A wire network of five cells at flux 1/2 per square

· · 1
2 3 4
5 · ·

Equal digits mark the unit squares of one cell, and thin wires follow the cells' outlines. With f = 1/2 flux quanta per square, bound the lowest eigenvalue λ of (−i d/ds − a)², where a is the vector potential along a wire and junctions are Kirchhoff. In a superconductor, λ sets the Little–Parks shift of Tc.

Bounds are rounded outwards (lower ones down, upper ones up). Percentages come from the printed bounds.

From the picture's lower left corner, the junctions are at A(1, 2), B(2, 2), C(3, 2), D(0, 1), E(1, 1), F(2, 1). A ring of length P whose flux is δ from an integer costs at least (2πδ/P)². Share out each wire's kinetic energy among rings:

cells enclosed | wires | P | flux | level | share | share×level ≥
1 | BC BC′ | 4 | 1/2 | π²/16 | 1/2 | 0.308
2 | AD AE DE | 4 | 1/2 | π²/16 | 1/2 | 0.308
3 | AB AE BF EF | 4 | 1/2 | π²/16 | 1/2 | 0.308
4 | BC BF CF | 4 | 1/2 | π²/16 | 1/2 | 0.308
5 | DE DE′ | 4 | 1/2 | π²/16 | 1/2 | 0.308
1, 2, 3, 4, 5 | AB AD BC′ CF DE′ EF | 12 | 5/2 | π²/144 | 1/2 | 0.034

No wire's shares may exceed 1 in all, and each wire collects share×level from every ring through it. The phase θ is for later.

wire | cells beside it | ℓ | θ = 2πf∫x dy | share used | cost per probability
AB | 3 | 1 | 0 | 1 | 0.308 + 0.034 = 0.342
AD | 2 | 2 | 0 | 1 | 0.308 + 0.034 = 0.342
AE | 2, 3 | 1 | −π | 1 | 0.308 + 0.308 = 0.616
BC | 1, 4 | 1 | 0 | 1 | 0.308 + 0.308 = 0.616
BC′ | 1 | 3 | −π | 1 | 0.308 + 0.034 = 0.342
BF | 3, 4 | 1 | −2π | 1 | 0.308 + 0.308 = 0.616
CF | 4 | 2 | −3π | 1 | 0.308 + 0.034 = 0.342
DE | 2, 5 | 1 | 0 | 1 | 0.308 + 0.308 = 0.616
DE′ | 5 | 3 | π | 1 | 0.308 + 0.034 = 0.342
EF | 3 | 1 | 0 | 1 | 0.308 + 0.034 = 0.342

The cheapest wire bounds the whole, so λ ≥ 0.342, set by AB, AD, BC′, CF, DE′ and EF. From above, London's trial state has constant modulus. If its phase winds (0, 1, 0, 1, 0) times around the cells, its loop currents 2πj obey Kirchhoff's equations, with lengths as resistances and winding − flux as the source:

4j₁ − j₄ = −1/2
4j₂ − j₃ − j₅ = 1 − 1/2
−j₂ + 4j₃ − j₄ = −1/2
−j₁ − j₃ + 4j₄ = 1 − 1/2
−j₂ + 4j₅ = −1/2

Thus j = (−11, 8, −9, 8, −11)/104, and Σj×(right side) = 47/208. Times 4π², over the total length 16, this gives λ ≤ 0.5576. The windings (0, 0, 0, 1, 1) give the next-lowest value, 0.6715.

Solving on each wire gives an exact count. The levels below k² number Σ⌊kℓ/π⌋ plus the negative pivots of the Hermitian matrix with diagonal Σ cot kℓ and off-diagonals −Σexp(iθ)/sin kℓ.

Here every kℓ is below π, so only the pivots count.

k | pivots, A to F | count
0.6982 | 2.56, 2.05, 0.712, 0.181, 0.0057, 0.00079 | 0
0.6983 | 2.56, 2.05, 0.711, 0.180, −0.0092, −0.0013 | 2

The count gives 0.48748 ≤ λ ≤ 0.48763. The rings reach 70% of that upper bound, and London's exceeds it by 14%.

The three methods at this and other fields:

flux f | rings' bound, best shares | λ | London's bound | windings
1/20 | 0.00900 | 0.0131 to 0.0132 | 0.0132 | (0, 0, 0, 0, 0)
1/10 | 0.0360 | 0.0524 to 0.0525 | 0.0527 | (0, 0, 0, 0, 0)
1/5 | 0.137 | 0.206 to 0.207 | 0.211 | (0, 0, 0, 0, 0)
3/10 | 0.176 | 0.380 to 0.381 | 0.475 | (0, 0, 0, 0, 0)
2/5 | 0.197 | 0.453 to 0.454 | 0.540 | (0, 1, 0, 1, 0)
1/2 | 0.342 | 0.48748 to 0.48763 | 0.558 | (0, 1, 0, 1, 0)